Three charges, L = 1 with even parity: a lower bound from the local energy, built term by term

Particles 1, 2 and 3 move with masses 1, 1 and 0.2 and charges −1, −1 and 4, and their centre of mass is at rest. The distances of 1 and 2 from 3 are a and b, and from each other u. Throughout, ∇² stands for Σ∇ᵢ²/mᵢ and ∇f·∇g for Σ∇ᵢf·∇ᵢg/mᵢ, summed over the moving particles. E is the lowest level with orbital angular momentum 1 and even parity. In units with ħ = 1, in which the Coulomb energy of unit charges at unit distance is 1,
  H = −∇²/2 + V, with V = −4/a − 4/b + 1/u.
A large variational calculation gives E ≈ −0.658376 (computed), and the continuum for this symmetry starts at −1/3 (the symmetry rules out s orbitals). The task is to prove a lower bound without a basis set.

Use Hylleraas's coordinates s = a + b, t = a − b and u. Let p = ab, and let c = (a² + b² − u²)/(2ab) be the cosine of the angle at 3. So V = 1/u − 4s/p, and the configurations are |t| ≤ u ≤ s. The Cartesian coordinates x₁, y₁, x₂, y₂ are measured from 3. The lowest state with angular momentum 0 about the z axis is unique and has no nodes beyond those that its symmetry forces, so it is χ times a function of s, t and u that is even in t, where χ = x₁y₂ − y₁x₂. As ∇²χ = 0, ∇²(χf) = χΔf, where Δf = ∇²f + 2∇χ·∇f/χ. Then
  |∇s|² = 12 + 10c, |∇t|² = 12 − 10c, |∇u|² = 2, ∇s·∇t = 0, ∇s·∇u = s(1 − c)/u, ∇t·∇u = t(1 + c)/u, Δs = 24s/p, Δt = −24t/p, Δu = 8/u.

The local energy of φ = χ exp(−S) is
  W = Hφ/φ = V + ΔS/2 − |∇S|²/2.
For any state ψ of this form, integration by parts gives ⟨ψ|H − W|ψ⟩ = ∫|∇ψ − ψ∇φ/φ|²/2 ≥ 0, so E ≥ inf W (Barta's inequality). Here S must be finite inside the region. It may have cusps, but no kink across a surface, which would add a delta function to W. W is concave in the coefficients of S, so optimizing them is a convex problem with one constraint for each configuration, and only a few constraints are active. Adding a multiple of f to S changes W at the rate Δf/2 − ∇S·∇f. It can raise the best bound by at most its coefficient times the sum of these rates, weighted by the active constraints' Lagrange multipliers. Limits are for ε → 0⁺. Where W diverges, the constraint is that its leading coefficient is not negative, and the rates are those of that coefficient. The rates use the printed coefficients. Multipliers and optimized values are only computed. The multipliers add up to 1, apart from those where W diverges, and negligible ones are left out. “Proved” means that W ≥ the bound, with its denominators cleared, was verified rigorously for all configurations by Bernstein subdivision. Proved bounds are rounded down, and the gaps and their percentages come from the bounds and E as printed.

Start with S = αs + βu, for which
  W = (4β + 1)/u − 6α² − β² − αβs(1 − c)/u + 4(3α − 1)s/p − 5α²c.
With β = 0 and α = 0.334, E ≥ −1.23 is proved, which leaves a gap of 0.57 to the computed E.
At the optimum, the active constraints are:
  (1) s = 2/ε, t = 1/ε, u = 1/ε (both far away, in line on the same side of 3): W → −11α² − β², multiplier 1
  (2) s = 10 + ε, t = 10, u = 10 (particle 2 at 3, in line on the same side of 3): εW → 24α − 8, multiplier 0.31

Each new term comes from a scan of simple ones, with constants sized from the variational wave function. Every candidate in turn is added, with all the coefficients roughly optimized, and one is picked by how much of the gap it closes, with a penalty for a long Δf. The other candidates shown are sampled afterwards, favouring those that gain, but leaving out any that beat it or nearly tie. Pairs of the candidates shown are tried too, though some may be skipped. A pair is kept only if it looks clearly better than those tried that include the term picked and have no tiny coefficient. The search also tries dropping a term that it added earlier, or changing any constant in it. These tries are reported only when they are adopted.

Round 1. About 110 candidates are tried for a term γf, including these:
  f = u³/(50 + s)², Δf = 36u/(50 + s)² + 12su(c − 1)/(50 + s)³ − 48su³/(p(50 + s)³) + 12u³(6 + 5c)/(50 + s)⁴.
  f = t²/s, Δf = 4(6 − 5c)/s + 4t²(6 + 5c)/s³ − 72t²/(sp).
  f = 1/(20 + s + u), Δf = −8/(u(20 + s + u)²) − 24s/(p(20 + s + u)²) + 4(7 + 5c)/(20 + s + u)³ + 4s(1 − c)/(u(20 + s + u)³).
  f = a²/(20 + a) + b²/(20 + b), Δf = 60/(20 + a) − 48a/(20 + a)² + 12a²/(20 + a)³ + 60/(20 + b) − 48b/(20 + b)² + 12b²/(20 + b)³.
  f = u³/(10 + s)², Δf = 36u/(10 + s)² + 12su(c − 1)/(10 + s)³ − 48su³/(p(10 + s)³) + 12u³(6 + 5c)/(10 + s)⁴.
  f = t²u/s², Δf = 8t²(1 + c)/(s²u) + 4u(6 − 5c)/s² + 12t²u(6 + 5c)/s⁴ − 96t²u/(s²p).
With all the coefficients optimized again:
  f | rates at (1), (2) | weighted sum | best γ | bound
  u³/(50 + s)² | 1.8, −0.22 | 1.7 | no gain (meaning under about 1% of what is left to gain)
  t²/s | 1.8, −72 | −21 | −0.011 | −1.10
  1/(20 + s + u) | 0, −0.015 | −0.0047 | no gain
  a²/(20 + a) + b²/(20 + b) | −7.3, 0 | −7.3 | −0.44 | −0.81
  u³/(10 + s)² | 1.84, −6 | −0.02 | no gain
  t²u/s² | 1.8, −96 | −28 | −0.0084 | −1.15
Keep a²/(20 + a) + b²/(20 + b), so that S = αs + βu + γ(a²/(20 + a) + b²/(20 + b)).
With γ = −0.45, β = 0.3 and α = 0.44, E ≥ −0.809 is proved, which leaves a gap of 0.15.
At the optimum, the active constraint is:
  (1) s = 11.3, t = 5, u = 6.3 (44° apart as seen from 3): multiplier 1

Round 2. About 100 candidates are tried for a term δf, including these:
  f = t²/(10 + u), Δf = 4(6 − 5c)/(10 + u) − 48t²/(p(10 + u)) − 4t²(3 + c)/(u(10 + u)²) + 4t²/(10 + u)³.
  f = t²u/(5 + s)², Δf = 4t²(3 + c)/(u(5 + s)²) + 4u(6 − 5c)/(5 + s)² − 48t²u/(p(5 + s)²) + 4st²(c − 1)/(u(5 + s)³) − 48st²u/(p(5 + s)³) + 12t²u(6 + 5c)/(5 + s)⁴.
  f = t²/(10 + s), Δf = 4(6 − 5c)/(10 + s) − 48t²/(p(10 + s)) − 24st²/(p(10 + s)²) + 4t²(6 + 5c)/(10 + s)³.
  f = u²/(5 + s)², Δf = 20/(5 + s)² + 8s(c − 1)/(5 + s)³ − 48su²/(p(5 + s)³) + 12u²(6 + 5c)/(5 + s)⁴.
  f = ln(50 + s²), Δf = 4(6 + 5c)/(50 + s²) + 48s²/(p(50 + s²)) − 8s²(6 + 5c)/(50 + s²)².
  f = ln(20 + s + u), Δf = 8/(u(20 + s + u)) + 24s/(p(20 + s + u)) − 2(7 + 5c)/(20 + s + u)² + 2s(c − 1)/(u(20 + s + u)²).
  f = t²/(30 + t²), Δf = 4(6 − 5c)/(30 + t²) − 48t²/(p(30 + t²)) + 20t²(5c − 6)/(30 + t²)² + 48t⁴/(p(30 + t²)²) + 16t⁴(6 − 5c)/(30 + t²)³.
With all the coefficients optimized again:
  f | rate at (1) | best δ | bound
  t²/(10 + u) | −1.3 | −0.062 | −0.739
  t²u/(5 + s)² | −0.30 | −0.084 | −0.783
  t²/(10 + s) | −0.88 | −0.082 | −0.742
  u²/(5 + s)² | 0.037 | 1.4 | −0.759
  ln(50 + s²) | −0.056 | −1.1 | −0.757
  ln(20 + s + u) | −0.010 | −5.5 | −0.770
  t²/(30 + t²) | −0.29 | −0.040 | −0.801
Keep t²/(10 + u), so that S = αs + βu + γ(a²/(20 + a) + b²/(20 + b)) + δt²/(10 + u).
With δ = −0.06, γ = −0.15, β = 0.2 and α = 0.334, E ≥ −0.741 is proved, which leaves a gap of 0.083.
At the optimum, the active constraints are:
  (1) s = 11.7, t = 3, u = 6.2 (57° apart as seen from 3): multiplier 1
  (2) s = ε + ε², t = ε, u = ε (both at 3, in line on the same side of 3): ε²W → 24α − 8, multiplier 0.022

Round 3. About 100 candidates are tried for a term ηf, including these:
  f = t²u/(5 + s)².
  f = u³/s², Δf = 12u(2 + c)/s² + 12u³(6 + 5c)/s⁴ − 48u³/(s²p).
  f = t⁴/(5 + s)⁴, Δf = 24t²(6 − 5c)/(5 + s)⁴ − 96t⁴/(p(5 + s)⁴) − 96st⁴/(p(5 + s)⁵) + 40t⁴(6 + 5c)/(5 + s)⁶.
  f = t²/(5 + s), Δf = 4(6 − 5c)/(5 + s) − 48t²/(p(5 + s)) − 24st²/(p(5 + s)²) + 4t²(6 + 5c)/(5 + s)³.
  f = u²/(10 + s)², Δf = 20/(10 + s)² + 8s(c − 1)/(10 + s)³ − 48su²/(p(10 + s)³) + 12u²(6 + 5c)/(10 + s)⁴.
  f = u², Δf = 20. It makes ε²W → −4η² at s = 1/ε, t = 0, u = 1/ε, so η = 0.
  f = u²/(10 + u), Δf = 20/(10 + u) − 16u/(10 + u)² + 4u²/(10 + u)³.
With all the coefficients optimized again:
  f | rates at (1), (2) | weighted sum | best η | bound
  t²u/(5 + s)² | 0.070, 0 | 0.07 | 0.035 | −0.736
  u³/s² | 1.0, −48 | −0.056 | no gain
  t⁴/(5 + s)⁴ | 0.0039, 0 | 0.0039 | 0.44 | −0.737
  t²/(5 + s) | 0.066, 0 | 0.066 | 0.051 | −0.736
  u²/(10 + s)² | 0.016, 0 | 0.016 | 2.4 | −0.703
  u²/(10 + u) | 0.064, 0 | 0.064 | 0.57 | −0.713
Keep u²/(10 + s)², so that S = αs + βu + γ(a²/(20 + a) + b²/(20 + b)) + δt²/(10 + u) + ηu²/(10 + s)².
With η = 2.4, δ = −0.064, γ = −0.12, β = 0.14 and α = 0.334, E ≥ −0.704 is proved, which leaves a gap of 0.046.
At the optimum, the active constraints are:
  (1) s = 12.2, t = 1.7, u = 6 (57° apart as seen from 3): multiplier 0.96
  (2) s = 10.1, t = 8.2, u = 10.1 (in line on opposite sides of 3): multiplier 0.04
  (3) s = ε + ε², t = ε, u = ε (both at 3, in line on the same side of 3): ε²W → 24α − 8, multiplier 0.011

Round 4. About 100 candidates are tried for a term ζf, including these:
  f = t², Δf = 24 − 48t²/p − 20c. It makes ε²W → −4ζ² at s = 2/ε, t = 1/ε, u = 1/ε, so ζ = 0.
  f = ln(200 + u²), Δf = 20/(200 + u²) − 8u²/(200 + u²)².
  f = t²/(5 + s)², Δf = 4(6 − 5c)/(5 + s)² − 48t²/(p(5 + s)²) − 48st²/(p(5 + s)³) + 12t²(6 + 5c)/(5 + s)⁴.
  f = u². It makes ε²W → −4ζ² at s = 1/ε, t = 0, u = 1/ε, so ζ = 0.
  f = u²/(50 + s)³, Δf = 20/(50 + s)³ + 12s(c − 1)/(50 + s)⁴ − 72su²/(p(50 + s)⁴) + 24u²(6 + 5c)/(50 + s)⁵.
  f = t²u/(5 + s)³, Δf = 4t²(3 + c)/(u(5 + s)³) + 4u(6 − 5c)/(5 + s)³ − 48t²u/(p(5 + s)³) + 6st²(c − 1)/(u(5 + s)⁴) − 72st²u/(p(5 + s)⁴) + 24t²u(6 + 5c)/(5 + s)⁵.
With all the coefficients optimized again:
  f | rates at (1), (2), (3) | weighted sum | best ζ | bound
  ln(200 + u²) | 0.0073, −0.039, 0 | 0.0054 | 4.8 | −0.681
  t²/(5 + s)² | 0.019, −1.1, 0 | −0.026 | −0.17 | −0.700
  u²/(50 + s)³ | 0.000018, −0.00036, 0 | 0.0000029 | no gain
  t²u/(5 + s)³ | 0.0075, −0.91, 0 | −0.029 | −0.19 | −0.700
Keep ln(200 + u²), so that S = αs + βu + γ(a²/(20 + a) + b²/(20 + b)) + δt²/(10 + u) + ηu²/(10 + s)² + ζ ln(200 + u²).
With ζ = 4.8, η = 2.2, δ = −0.07, γ = −0.12, β = −0.117 and α = 0.3334, E ≥ −0.681 is proved, which leaves a gap of 0.023.
At the optimum, the active constraints are:
  (1) s = 14, t = 1.6, u = 7.2 (61° apart as seen from 3): multiplier 0.75
  (2) s = 7.2, t = 3.1, u = 3.1 (in line on the same side of 3): multiplier 0.11
  (3) s = 12.3, t = 8.1, u = 12.3 (in line on opposite sides of 3): multiplier 0.08
  (4) s = 9.3, t = 2, u = 4.2 (48° apart as seen from 3): multiplier 0.06
  (5) s = ε + ε², t = ε, u = ε (both at 3, in line on the same side of 3): ε²W → 24α − 8, multiplier 0.0097

Round 5. About 80 candidates are tried for a term κf, including these:
  f = u/(10 + s)², Δf = 8/(u(10 + s)²) + 4s(c − 1)/(u(10 + s)³) − 48su/(p(10 + s)³) + 12u(6 + 5c)/(10 + s)⁴.
  f = su²/(50 + s² + t²).
  f = t²/(10 + s)², Δf = 4(6 − 5c)/(10 + s)² − 48t²/(p(10 + s)²) − 48st²/(p(10 + s)³) + 12t²(6 + 5c)/(10 + s)⁴.
  f = u³/s².
  f = t²/s.
  f = t²u/s².
With all the coefficients optimized again:
  f | rates at (1), (2), (3), (4), (5) | weighted sum | best κ | bound
  u/(10 + s)² | 0.0020, 0.0044, −0.014, 0.0028, 0 | 0.0010 | 10 | −0.6760
  su²/(50 + s² + t²) | 0.080, 0.56, −0.097, 0.32, 0 | 0.13 | 0.014 | −0.6793
  t²/(10 + s)² | 0.011, −0.068, −0.12, 0.0038, 0 | −0.0086 | −0.32 | −0.6794
  u³/s² | 0.82, 1.5, −14, 1.1, −48 | −0.74 | −0.0059 | −0.6778
  t²/s | 0.46, −2.6, −4.5, 0.18, −72 | −0.99 | −0.0067 | −0.6774
  t²u/s² | 0.26, −0.29, −7.3, 0.22, −96 | −1.3 | −0.0054 | −0.6772
Keep u/(10 + s)², so that S = αs + βu + γ(a²/(20 + a) + b²/(20 + b)) + δt²/(10 + u) + ηu²/(10 + s)² + ζ ln(200 + u²) + κu/(10 + s)².
With κ = 10, ζ = 5.3, η = 1.4, δ = −0.067, γ = −0.14, β = −0.144 and α = 0.3434, E ≥ −0.6765 is proved, which leaves a gap of 0.018.

In all, S = 0.3434s − 0.144u − 0.14(a²/(20 + a) + b²/(20 + b)) − 0.067t²/(10 + u) + 1.4u²/(10 + s)² + 5.3 ln(200 + u²) + 10u/(10 + s)²
gives E ≥ −0.6765. The gap is 3.2% of the first one, and 5.6% of the binding energy. Optimized, all the terms give −0.6760, and leaving out one that was added earlier would give:
  without a²/(20 + a) + b²/(20 + b): −1.22
  without t²/(10 + u): −0.712
  without u²/(10 + s)²: −0.683
  without ln(200 + u²): −0.702